Glauber dynamics of a lattice gas on the honeycomb bilayer

Every site of the honeycomb bilayer (each site has 3 in-plane bonds and 1 interlayer bond) has a particle (●) or none (○). A configuration's weight has a factor 2 per in-plane bond with both ends occupied, 0 per interlayer bond with both ends occupied and 1/2 per particle. At rate 1 each site is redrawn given the rest. Bound the generator's least nonzero decay rate Δ, for all large periodic systems whose sides are multiples of 6 cells.

All bounds and ranges are rounded outwards (lower limits down, upper ones up). The percentage width comes from the printed bounds.

Dobrushin's bound. A one-site difference between two coupled copies heals at rate 1. It spreads to a neighbour no faster than its influence, the total variation by which it changes that neighbour's law. So Δ ≥ 1 − Σ influence. Throughout, outside neighbours are treated as independent, even if shared or adjacent, which only adds cases. A site's law, as one neighbour (the partner) changes, with one row for each value of its odds:
other neighbours | odds ●:○ without the partner | P(●) if the partner is ●, ○ | influence
in-plane bond:
in-plane ●●, interlayer ● | 0:1 | 0, 0 | 0
in-plane ●●, interlayer ○ | 2:1 | 4/5, 2/3 | 2/15
in-plane ●○, interlayer ○ | 1:1 | 2/3, 1/2 | 1/6
in-plane ○○, interlayer ○ | 1:2 | 1/2, 1/3 | 1/6
interlayer bond:
in-plane ●●● | 4:1 | 0, 4/5 | 4/5
in-plane ●●○ | 2:1 | 0, 2/3 | 2/3
in-plane ●○○ | 1:1 | 0, 1/2 | 1/2
in-plane ○○○ | 1:2 | 0, 1/3 | 1/3
Here 1 − (3·1/6 + 1·4/5) is −3/10, so it fails.

Pairs. Minus the generator is a sum H of projectors hₓ = 1 − (conditional average over site x), which commute unless adjacent, so H² ≥ H + Σ{h,h′} over bonds. Also {h,h′} ≥ −c(h + h′), with c the two sites' maximal correlation given the rest. The largest distinct values:
bond | their odds without each other | joint weights | c²
in-plane | 1:1, 1:1 | [[2,1], [1,1]] | 1²/(3·2·3·2) = 1/36
interlayer | 4:1, 4:1 | [[0,4], [4,1]] | 16²/(4·5·4·5) = 16/25
So the largest c on each bond equals the largest influence, and this gains nothing on Dobrushin.

Clusters. A semidefinite program shares the products in H² among the bonds and the connected sets of k sites, so that each set's Σb{h,h′} + Σah is ≥ 0 for every boundary. Then Δ ≥ 1 − Σa, summed over the sets that contain a site.
k | shapes | boundary cases | Δ ≥ (each a constant) | Δ ≥ (each a depends on the neighbours) | unknowns in the latter | seconds
2 | 2 | 19 | fails (≈ −0.30) | fails (≈ −0.10) | 10 | 0.02
3 | 2 | 96 | fails (≈ −0.11) | 0.0349 | 43 | 0.09
4 | 6 | 464 | 0.0294 | 0.129 | 115 | 1
Without the positive products of non-neighbours, k = 4 gives 0.128.

Upper bound. Δ ≤ ⟨H²⟩/⟨H⟩ for any test function. Take Σεₓuₓ, with u = 1, 0 on ●, ○ and ε changing sign across interlayer bonds only. With dₓ = hₓuₓ, the ratio is 1 + 2Σ_bonds Re(ε*ε′)⟨dd′⟩/Σ_sites |ε|²⟨d²⟩. Each average lies between its extremes over all boundary conditions of a surrounding patch:
patch | ⟨d²⟩ | ⟨dd′⟩ in-plane | ⟨dd′⟩ interlayer | Δ ≤
8 sites (0.02 s) | 0.109 to 0.168 | −0.0249 to −0.0058 | 0.0655 to 0.0739 | 0.507
10 sites (0.02 s) | 0.109 to 0.168 | −0.0225 to −0.0084 | 0.0664 to 0.0738 | 0.455
14 sites (0.04 s) | 0.109 to 0.167 | −0.0201 to −0.0118 | 0.068 to 0.0732 | 0.381
20 sites (0.6 s) | 0.132 to 0.162 | −0.0199 to −0.0118 | 0.0696 to 0.0716 | 0.352
Per cell, the last is 1 + (−12·0.0118 − 4·0.0696)/(4·0.162). So 0.129 ≤ Δ ≤ 0.352, a width of 63% of the upper bound.